Is the CCSD density matrix that of any state? Cyclic CH₆Si₂ with Si–C at 2.3 Å, (6e, 6o)

The model geometry is C2v, with these bond lengths in Å: each Si–C 1.92; Si1–Si2 2.28; C–H1, C–H2 1.08; Si1–H3, Si1–H4, Si2–H5, Si2–H6 1.46. Angles: H1–C–Si1 118°, H3–Si1–C 116°. Dihedrals: Si2–C–Si1–H3 −114°, H1–C–Si1–Si2 about −113°. From there Si1–C and Si2–C are set to 2.3 Å, with the other exactly given coordinates fixed. H is the Coulomb Hamiltonian of 6 electrons in the 6 natural orbitals of a ¹A₁ CASSCF/6-31G solution, with 17 inner orbitals (7 a₁, 2 a₂, 3 b₁, 5 b₂) kept full. This finite model is defined by its integrals in double precision, and its lower bounds say nothing about the continuum.

Orbitals (C2v labels; main atomic weights):
1 (a₁): σ(Si1–Si2); Si 3p 66%, Si 3s 23%
2 (a₁): σ(Si–C); Si 3p 53%, C 2p 34%
3 (b₂): σ(Si–C); C 2p 59%, Si 3p 33%
4 (b₂): σ*(Si–C); Si 3p 50%, C 2p 40%
5 (a₁): σ*(Si–C); Si 3p 44%, C 2p 31%
6 (b₂): σ*(Si1–Si2); Si 3p 52%, Si 3s 39%

The determinant Φ with occupations |222000⟩ lies at −618.9823 hartree. E is H's lowest singlet eigenvalue, in millihartree (mEh) from there, and −E will be called the correlation energy. Which positivity conditions do the CCSD moments break, and does that take the CCSD energy below E?

Energy bounds are rounded outwards (lower ones down, upper ones up), and the Hartree–Fock, MP2, CCSD and CCSD(T) energies towards E. The bounds' gaps, and the percentages that follow, come from the printed numbers.

⟨H⟩ is linear in the one- and two-electron density matrices (the moments), so its minimum under conditions that every state obeys is a lower bound, here certified in interval arithmetic. The minimizing moments are called the optimum. With annihilators a, occupations n = a†a and their total N, ⟨B†B⟩ ≥ 0 for any linear combination B of monomials aa (D), a†a† (Q) or a†a (G). For aaa (T1) or a†aa (T2), the three-electron terms cancel in ⟨B†B + BB†⟩ ≥ 0. The moments are spin-invariant, and obey the sum rules ⟨X(N − 6)⟩ = ⟨XS_z⟩ = 0 for X = 1 or a†a.

Full CI (92 ¹A₁ functions) gives a state Ψ with the leading weights |222000⟩ 0.918, |211110⟩ 0.024, |220200⟩ 0.020, |202020⟩ 0.013, |022002⟩ 0.0056, |112002⟩ 0.0032. Ψ proves E ≤ −71.895 and is numerically exact, so a lower bound's gap to that is its own slack. MP2, CCSD (iterated from the CISD amplitudes) and CCSD(T) are floating-point values for the same H, on the restricted Hartree–Fock solution that Φ relaxes to. Its HOMO–LUMO gap is 0.53 hartree. In mEh from Φ, it lies at −0.084, MP2 at −50.905, CCSD at −71.298 and CCSD(T) at −71.483.

The CCSD moments are symmetrized matrix elements between its left (Λ) and right states. They obey the sum rules and give its energy, but since the two states differ, squares need not be positive. Like the optima, they are uncertified. In this selection, n with no arrow counts both spins, and S is an orbital's spin.
rounded mean of | Ψ | CCSD | DQG+T1+T2 | DQG
n₁ | 1.977 | 1.977 | 1.976 | 1.971
n₂ | 1.934 | 1.936 | 1.932 | 1.928
n₃ | 1.922 | 1.924 | 1.921 | 1.914
n₄ | 0.075 | 0.073 | 0.076 | 0.084
n₅ | 0.066 | 0.064 | 0.067 | 0.071
n₆ | 0.028 | 0.027 | 0.028 | 0.032
a†₄↑a†₄↓a₃↓a₃↑ | −0.141 | −0.140 | −0.142 | −0.156
a†₅↑a†₅↓a₂↓a₂↑ | −0.116 | −0.114 | −0.118 | −0.131
a†₆↑a†₆↓a₁↓a₁↑ | −0.077 | −0.077 | −0.077 | −0.086
S₄·S₅ | −0.016 | −0.016 | −0.016 | −0.015
S₂·S₃ | −0.015 | −0.016 | −0.016 | −0.013

An eigenvalue is the least value of a condition's mean square over B with coefficients of norm 1. For the CCSD moments:
condition | eigenvalue | its operator B
D | −0.00021 | 0.69 a₅↓a₄↑ − 0.69 a₅↑a₄↓ + 0.11 a₃↓a₂↑ − 0.11 a₃↑a₂↓ + …
Q | −0.00020 | 0.63 a†₂↑a†₃↓ − 0.63 a†₂↓a†₃↑ + 0.31 a†₁↑a†₃↓ − 0.31 a†₁↓a†₃↑ + 0.10 a†₄↑a†₅↓ + …
G | −0.00024 | 0.48 a†₂↑a₄↑ − 0.48 a†₂↓a₄↓ + 0.42 a†₃↑a₅↑ − 0.42 a†₃↓a₅↓ + 0.20 a†₁↑a₄↑ + …
T1 | −0.00001 | 0.52 a₅↓a₄↑a₂↑ + 0.46 a₅↓a₅↑a₃↑ − 0.43 a₅↑a₄↓a₂↑ + 0.36 a₄↓a₄↑a₃↑ + 0.31 a₅↓a₄↑a₁↑ + …
T2 | −0.00020 | 0.40 a†₅↑a₄↑a₂↑ + 0.40 n₄↑a₃↑ + 0.34 n₅↑a₃↑ + 0.32 n₄↓a₃↑ + 0.29 a†₄↑a₅↑a₂↑ + …

CCSD violates D, for example on orbitals 2, 3 [σ(Si–C)] and 4 [σ*(Si–C)]. Take B₁ = a₂↓a₂↑, B₂ = a₃↓a₃↑ and B₃ = a₄↓a₄↑.
rounded mean of | Ψ | CCSD
B₁†B₁ = n₂↑n₂↓ | 0.95092 | 0.95183
B₂†B₂ = n₃↑n₃↓ | 0.94667 | 0.94751
B₃†B₃ = n₄↑n₄↓ | 0.02260 | 0.02148
B₁†B₂ = a†₂↑a†₂↓a₃↓a₃↑ | 0.00990 | 0.01008
B₁†B₃ = a†₂↑a†₂↓a₄↓a₄↑ | −0.03329 | −0.03284
B₂†B₃ = a†₃↑a†₃↓a₄↓a₄↑ | −0.14098 | −0.13956
For B = B₁ + 4B₂ + 27B₃, the last column gives ⟨B†B⟩ = 0.95183 + 16×0.94751 + 729×0.02148 + 8×0.01008 − 54×0.03284 − 216×0.13956 = −0.06677, against 0.40290 in Ψ.

CCSD violates Q, for example on orbitals 1 [σ(Si1–Si2)], 2 [σ(Si–C)] and 6 [σ*(Si1–Si2)]. Take B₁ = a†₆↑a†₆↓, B₂ = a†₂↑a†₂↓ and B₃ = a†₁↑a†₁↓.
rounded mean of | Ψ | CCSD
B₁†B₁ = (1−n₆↑)(1−n₆↓) = 1 − n₆↑ − n₆↓ + n₆↑n₆↓ | 0.98281 | 0.98316
B₂†B₂ = (1−n₂↑)(1−n₂↓) = 1 − n₂↑ − n₂↓ + n₂↑n₂↓ | 0.01731 | 0.01605
B₃†B₃ = (1−n₁↑)(1−n₁↓) = 1 − n₁↑ − n₁↓ + n₁↑n₁↓ | 0.00633 | 0.00624
B₁†B₂ = a₆↓a₆↑a†₂↑a†₂↓ = a†₂↑a†₂↓a₆↓a₆↑ | −0.02839 | −0.02753
B₁†B₃ = a₆↓a₆↑a†₁↑a†₁↓ = a†₁↑a†₁↓a₆↓a₆↑ | −0.07716 | −0.07727
B₂†B₃ = a₂↓a₂↑a†₁↑a†₁↓ = a†₁↑a†₁↓a₂↓a₂↑ | 0.00404 | 0.00397
For B = 2B₁ − 3B₂ + 26B₃, the last column gives ⟨B†B⟩ = 4×0.98316 + 9×0.01605 + 676×0.00624 + 12×0.02753 − 104×0.07727 − 156×0.00397 = −0.02971, against 0.05191 in Ψ.

The lower bounds L are:
conditions | L | gap over −E | seconds
DQ | −337.863 | 370% | 0.06
DQG | −77.377 | 7.6% | 0.1
DQG+T1 | −74.015 | 2.9% | 0.2
DQG+T1+T2 | −72.385 | 0.68% | 0.9
Each comes with an identity ⟨H⟩ − L = a sum of squares, which holds for any moments that obey the sum rules. Split by condition, the certificates found give, in mEh:
certificate | moments | D | Q | G | T1 | T2 | rounding | ⟨H⟩ − L
DQ | Ψ | 137.553 | 128.415 | – | – | – | 0.000 | 265.968
DQ | CCSD | 138.355 | 128.211 | – | – | – | −0.001 | 266.565
DQG | Ψ | 0.459 | 0.357 | 4.665 | – | – | 0.001 | 5.482
DQG | CCSD | 0.460 | 0.364 | 5.255 | – | – | 0.000 | 6.079
DQG+T1 | Ψ | 0.032 | 0.100 | 1.481 | 0.506 | – | 0.001 | 2.120
DQG+T1 | CCSD | 0.008 | 0.016 | 2.164 | 0.530 | – | −0.001 | 2.717
DQG+T1+T2 | Ψ | 0.002 | 0.003 | 0.287 | 0.007 | 0.192 | −0.001 | 0.490
DQG+T1+T2 | CCSD | 0.001 | 0.000 | 0.672 | 0.008 | 0.408 | −0.002 | 1.087

CCSD is at least 0.597 mEh above E (about 0.83% of −E), although no state has its moments. CCSD(T) is at least 0.412 mEh above E (about 0.57% of −E). MP2 is at least 20.990 mEh above E (about 29% of −E).